Weighted clusters for the spin-1/2 Heisenberg model on a six-coordinated trigonal net, J = (0.8, 0.2, 1)

Spins 1/2 sit on an infinite six-coordinated trigonal net. Its 3D cell has six sites (A1 to A6), and A5(0,0,−1) is A5 shifted by (0,0,−1) cells. Each cell's 18 bonds form three symmetry classes:
class 1, J₁ = 0.8: A1–A5, A1–A5(0,0,−1), A2–A3, A2–A3(0,0,1), A4–A6, A4–A6(0,0,−1) (making chains)
class 2, J₂ = 0.2: A1–A2, A1–A2(0,0,1), A3–A4, A3–A4(0,0,−1), A5–A6, A5–A6(0,0,1) (making chains)
class 3, J₃ = 1: A1–A2(−1,0,0), A1–A2(0,1,1), A3–A4(0,−1,−1), A3–A4(−1,−1,−1), A5–A6(−1,0,0), A5–A6(−1,−1,0) (making chains)
H = Σ J Sᵢ·Sⱼ counts each bond once, with ħ = 1. Bound the ground-state energy per site, e.

Bounds are rounded outwards (lower ones down, upper ones up). Unless stated otherwise, gaps and percentages come from the printed numbers.

Let c₁, c₂, c₃ be the means of ⟨S·S⟩ over each class. Then e = 0.8 c₁ + 0.2 c₂ + c₃. Adding angular momenta shows 2c₂ + 2c₃ ≥ −3/2 on a four-arm star (A1, A2, A2(−1,0,0), A2(0,0,1), A2(0,1,1)) and 2c₁ + 2c₃ ≥ −3/2 on a four-arm star (A1, A5, A2(−1,0,0), A5(0,0,−1), A2(0,1,1)). Multiplying by 0.1 and 0.4 and summing gives e ≥ −0.7500.

Any state bounds e from above. These repeat a unit along the given cell vectors, perhaps with commuting or disjoint gates on top, so that interval arithmetic can evaluate them on the infinite lattice.
optimized unit | repeated by | e ≤
six unentangled spins | (1,0,0) (0,1,0) (0,0,1) | −0.5 + 10⁻⁶
six spins with 18 commuting gates exp(−iθSᶻSᶻ), one a bond, in local axes | (1,0,0) (0,1,0) (0,0,1) | −0.6178
one 12-site cluster | (1,2,1) (1,0,0) (0,0,1) | −0.5736
one 12-site cluster joined by three 4-site gates | (1,2,1) (1,0,0) (0,0,1) | −0.6128

For Anderson's cluster bound, spread one cell's total couplings, 4.8 for c₁, 1.2 for c₂ and 6 for c₃, over the matching terms in a cluster, to make an operator W. Averaged over its symmetry copies, ⟨W⟩ = 6e in the ground state, so e ≥ λ/6 for its lowest eigenvalue λ. The weights can be tuned, and other terms added with weights that cancel over equivalent places, since neither changes that average. These are six of 48 clusters tried with tuned weights, each the best trade-off of bound and simplicity in its size range, except V, picked as a weaker contrast:
I, A1 with four of its six neighbours and one further site: A1, A5(0,0,−1), A5, A2(0,0,1), A2(0,1,1), A6
II, a hexagon with two of its 23 neighbours: A1, A5, A6, A4, A3(0,1,1), A2(0,1,1), A5(0,0,−1), A2(0,0,1)
III, A1 with its six neighbours and four further sites: A1, A5(0,0,−1), A5, A2(0,0,1), A2, A2(0,1,1), A2(−1,0,0), A6, A3(0,0,1), A1(0,0,−1), A1(0,0,1)
IV, A1 with its six neighbours and six further sites: A1, A5(0,0,−1), A5, A2(0,0,1), A2, A2(0,1,1), A2(−1,0,0), A6, A3(0,0,1), A1(0,0,−1), A1(0,0,1), A3(0,1,2), A4(0,0,1)
V, a hexagon with seven of its 23 neighbours: A1, A2, A3, A4, A3(0,1,1), A2(0,1,1), A5(0,0,−1), A6, A3(0,0,1), A6(0,0,−1), A1(0,0,−1), A2(0,1,0), A5
VI, A1 with its six neighbours and seven further sites: A1, A5(0,0,−1), A5, A2(0,0,1), A2, A2(0,1,1), A2(−1,0,0), A6, A3(0,0,1), A1(0,0,−1), A1(0,0,1), A3(0,1,2), A4(0,0,1), A6(0,0,1)

The table has certified lower bounds on e, with the number of free weights in brackets. The gap is from a row's best bound to the best trial state's energy, relative to that energy's magnitude, 0.6178.
cluster | sites | bonds by class | equal weights | tuned weights | added pair terms | added four-site terms | gap | seconds
I | 6 | 2+3+1 | −0.9090 | −0.8655 (3) | −0.8552 (4) | none free | 38% | <0.1
II | 8 | 4+3+2 | −0.9012 | −0.8475 (6) | −0.8330 (12) | −0.8329 (15) | 35% | 0.1
III | 11 | 6+6+2 | −0.8681 | −0.7116 (11) | −0.7017 (29) | not run | 14% | 1
IV | 13 | 8+7+3 | −0.8834 | −0.7107 (15) | −0.6910 (46) | not run | 12% | 15
V | 13 | 9+7+3 | −0.9278 | −0.8254 (16) | −0.8095 (52) | not run | 31% | 11
VI | 14 | 9+8+3 | −0.8648 | −0.7106 (17) | −0.6902 (56) | not run | 12% | 30
On VI, tuned weights close 62% of the gap from −0.8648 and added pair terms 8.3%. The 11 sites of III beat the 13 of V by 0.1078.

Number the sites of III from 1 to 11. Each row's terms share its weight evenly.
for | terms | equal weight | mean in a ground state of that W | tuned weight
c₁ | 1–2 | 0.8 | −0.125 | 2.33
c₁ | 1–3 | 0.8 | −0.125 | 2.35
c₁ | 2–10 | 0.8 | −0.671 | 0.06
c₁ | 3–11 | 0.8 | −0.671 | 0.06
c₁ | 4–9 | 0.8 | −0.496 | 0
c₁ | 5–9 | 0.8 | −0.496 | 0
c₂ | 1–4 | 0.2 | −0.098 | 0.66
c₂ | 1–5 | 0.2 | −0.098 | 0.66
c₂ | 2–8 | 0.2 | −0.232 | 0
c₂ | 3–8 | 0.2 | −0.232 | 0
c₂ | 4–11 | 0.2 | −0.166 | −0.06
c₂ | 5–10 | 0.2 | −0.166 | −0.06
c₃ | 1–6 | 3 | −0.490 | 3
c₃ | 1–7 | 3 | −0.490 | 3
Equal weights let c₁ be −0.671 on 3–11 but −0.125 on the equivalent 1–2. Tuning gives these two terms the weights 0.060 and 2.3, and both means become −0.334 in a mixture of the tuned W's lowest states. For total Sᶻ = 1/2, 3/2, 5/2, 7/2, 9/2, W's lowest levels are −4.2696, −4.2696, −4.2696, −4.2673, −4.2636, and no other sector goes below the least of them. With these rounded weights, interval Cholesky factorization proves W ≥ −4.2697, so e ≥ −0.7117. The table's −0.7116 comes from a separate certificate, with the weights tuned to seven decimals.

That optimum still tells apart operators that the lattice makes equivalent. Added terms equalize the sets (a), (b) and (c) in turn, each the best of up to four tried, using ten of the 18 further free weights.
set | added terms | mean just before its turn | weight
(a) | S·S on 1–8 | 0.139 | −1.003
(a) | S·S on 1–9 | 0.207 | 0.232
(a) | S·S on 2–5 | 0.230 | 0.391
(a) | S·S on 3–4 | 0.230 | 0.394
(a) | S·S on 8–9 | 0.172 | −0.014
(b) | S·S on 2–9 | −0.284 | 0.071
(b) | S·S on 3–9 | −0.284 | 0.07
(b) | S·S on 4–8 | −0.402 | −0.068
(b) | S·S on 5–8 | −0.403 | −0.073
(c) | S·S on 1–10 | 0.204 | −0.256
(c) | S·S on 1–11 | 0.204 | −0.263
(c) | S·S on 2–3 | 0.248 | 0.678
(c) | S·S on 4–5 | 0.242 | −0.159
The 14 earlier weights are now 2.429, 2.435, −0.041, −0.045, 0.011, 0.011, 0.944, 0.952, −0.283, −0.277, −0.069, −0.067, 3.015, 2.985. With this rounding, W ≥ −4.2100, so e ≥ −0.7017, a gain of 0.01. With unrounded weights, the three steps bring 65%, 15% and 20% of the gain.

The best lower bound is the table's entry for VI with added pair terms, whose certificate isn't printed. So −0.6902 ≤ e ≤ −0.6178, which is 0.1178 to 0.1902 below the unentangled state's −0.5. Quantum Monte Carlo on 1296 sites at temperature 1/40 gives an uncertified −0.6292 ± 0.0001, 84% of the way from the lower bound to the upper.
uncertified mean | optimum of cluster VI | best trial state | difference × coefficient in e
c₁ | −0.3287 | −0.2958 | 0.0263
c₂ | −0.2049 | −0.2136 | −0.0017
c₃ | −0.3862 | −0.3385 | 0.0477
The last column adds up to 0.0723, which differs from cluster VI's gap of 0.0724 owing to rounding.

Retuning cluster IV, without added terms, at other values of J₁ gives these bounds, beside its uncertified means:
J₁ | e ≥ | c₁ | c₂ | c₃
0.2 | −0.5532 | −0.18 | −0.18 | −0.48
0.4 | −0.5953 | −0.24 | −0.19 | −0.46
0.6 | −0.6485 | −0.29 | −0.20 | −0.43
1 | −0.7801 | −0.36 | −0.19 | −0.38
1.2 | −0.8546 | −0.38 | −0.19 | −0.36
1.6 | −1.0138 | −0.41 | −0.17 | −0.32
Used as a trial state at another J₁, the original ground state has energy e + (c₁)(J₁ − 0.8), which can't be below that row's bound. Since e ≤ −0.6178, J₁ = 1.6 gives c₁ ≥ (−1.0138 + 0.6178)/0.8 ≥ −0.495 and J₁ = 0.2 gives c₁ ≤ (−0.5532 + 0.6178)/(−0.6) ≤ −0.107.